Partition function of an Ising spin glass on a wheel of 10 spokes

Spins σ = ±1 on sites a to k have H = −ΣJσσ′ over 20 bonds.
J = 1: ad, af, bc, bk
J = −1: de, fg
J = 2: ab, ac, ag, aj, ak, cd, ef, gh, ij, jk
J = −2: ae, ah, ai, hi
Bound ln Z at kT = 3.

Bounds are rounded outwards (lower ones down, upper ones up), and the gaps between them come from the printed numbers.

As a trial state, keep only the tree ab, ac, ae, ag, ak, cd, ef, hi, ij, jk. Correlations multiply along it, with t₁ = tanh(1/3) = 0.3215 and t₂ = tanh(2/3) = 0.5828, so the other bonds' J⟨σσ⟩ are: ad via c, t₂²; af via e, −t₂²; ah via kji, 2t₂⁴; ai via kj, −2t₂³; aj via k, 2t₂²; bc via a, t₂²; bk via a, t₂²; de via ca, t₂³; fg via ea, t₂³; gh via akji, −2t₂⁵. Gibbs–Bogoliubov adds (4t₂² + 2t₂⁴ − 2t₂⁵)/T to 11 ln 2 + 10 ln cosh(2/3), so ln Z ≥ 10.184. Retuning the tree's correlations gives 10.518, with ac moving most, to 0.89.

If a random tree contains each bond with probability ρ, then H is the mean of tree models with couplings J/ρ, and convexity bounds ln Z from above. With the two trees
ab, ac, ae, ag, ah, ai, ak, de, fg, jk
ad, af, aj, bc, bk, cd, ef, gh, hi, ij
equally likely, ln Z ≤ 11 ln 2 + 7 ln cosh(4/3) + 3 ln cosh(2/3) ≤ 13.199. Weighting all spanning trees by Π|J| makes ρ = |J| times the effective resistance: it runs from about 0.34 on af to about 0.65 on cd. The unrounded values give 13.092.

Any n sites can hold Σρ ≤ n − 1, and within that limit the best ρ evens out |J|/ρ. Taking the densest part each time, and then contracting it, gives the bonds among a, g, h, i, j, k, with Σ|J| = 18 for five tree bonds; then the rest, with Σ|J| = 16 for five tree bonds. So ln Z ≤ 11 ln 2 + 5 ln cosh(6/5) + 5 ln cosh(16/15) ≤ 13.021, whatever the signs.

Splitting Z by the relative signs of some spins merges them into one, which feels the sum of their fields. Each line bounds one branch's ln Z with its own best ρ, after any constant ΣJσσ′/T among the merged spins.
a = i: field 2b + 2c + d − 2e + f + 2g − 4h + 4j + 2k; −2/3 + 10 ln 2 + 4 ln cosh(4/3) + 5 ln cosh(16/15) ≤ 11.522
a = −i: field 2b + 2c + d − 2e + f + 2g + 2k; 2/3 + 10 ln 2 + 7 ln cosh(20/21) + 2 ln cosh(2/3) ≤ 10.800
a = i = g: field 2b + 2c + d − 2e − 2h + 4j + 2k; 9 ln 2 + 2 ln cosh(4/3) + 4 ln cosh(1) + 2 ln cosh(2/3) ≤ 9.804
a = i = −g: field 2b + 2c + d − 2e + 2f − 6h + 4j + 2k; −4/3 + 9 ln 2 + ln cosh(2) + 2 ln cosh(4/3) + 5 ln cosh(16/15) ≤ 10.072
a = −i = g: field 2b + 2c + d − 2e + 2h + 2k; 4/3 + 9 ln 2 + 5 ln cosh(14/15) + 3 ln cosh(2/3) ≤ 10.114
a = −i = −g: field 2b + 2c + d − 2e + 2f − 2h + 2k; 9 ln 2 + 6 ln cosh(1) + 2 ln cosh(2/3) ≤ 9.256
The table sums Z over these branches and those of further splits, giving each its own retuned tree for the lower bound. The spins are picked greedily for the upper bound, in an untimed search. Gaps are relative to ln Z − 11 ln 2, which by enumeration is 3.218.
spins merged | ln Z ≥ | ln Z ≤ | gap | time
ai | 10.727 | 11.918 | 37% | 0.09 s
aig | 10.753 | 11.251 | 15% | 0.1 s
aige | 10.803 | 10.988 | 5.7% | 0.3 s
aigec | 10.831 | 10.894 | 2.0% | 0.4 s
aigeck | 10.842 | 10.843 | 0.031% | 0.07 s

Of ten rings of 3 bonds, aef, afg, agh, ahi and aij are frustrated; of ten rings of 4 bonds, adef and aijk are frustrated. Enumeration gives the levels −24 (×4), −22 (×4), −20 (×12), −18 (×10), … and ln Z = 10.843. Bethe's choice ρ = 1 gives 10.857, which the bounds already show to be too high. At other temperatures, without branching, ln Z is bounded as follows.
T | tree ≥ | exact | reweighted ≤
12 | 7.77 | 7.84 | 8.03
6 | 8.27 | 8.47 | 9.16
3/2 | 17.58 | 17.83 | 23.48
3/4 | 33.39 | 33.47 | 46.03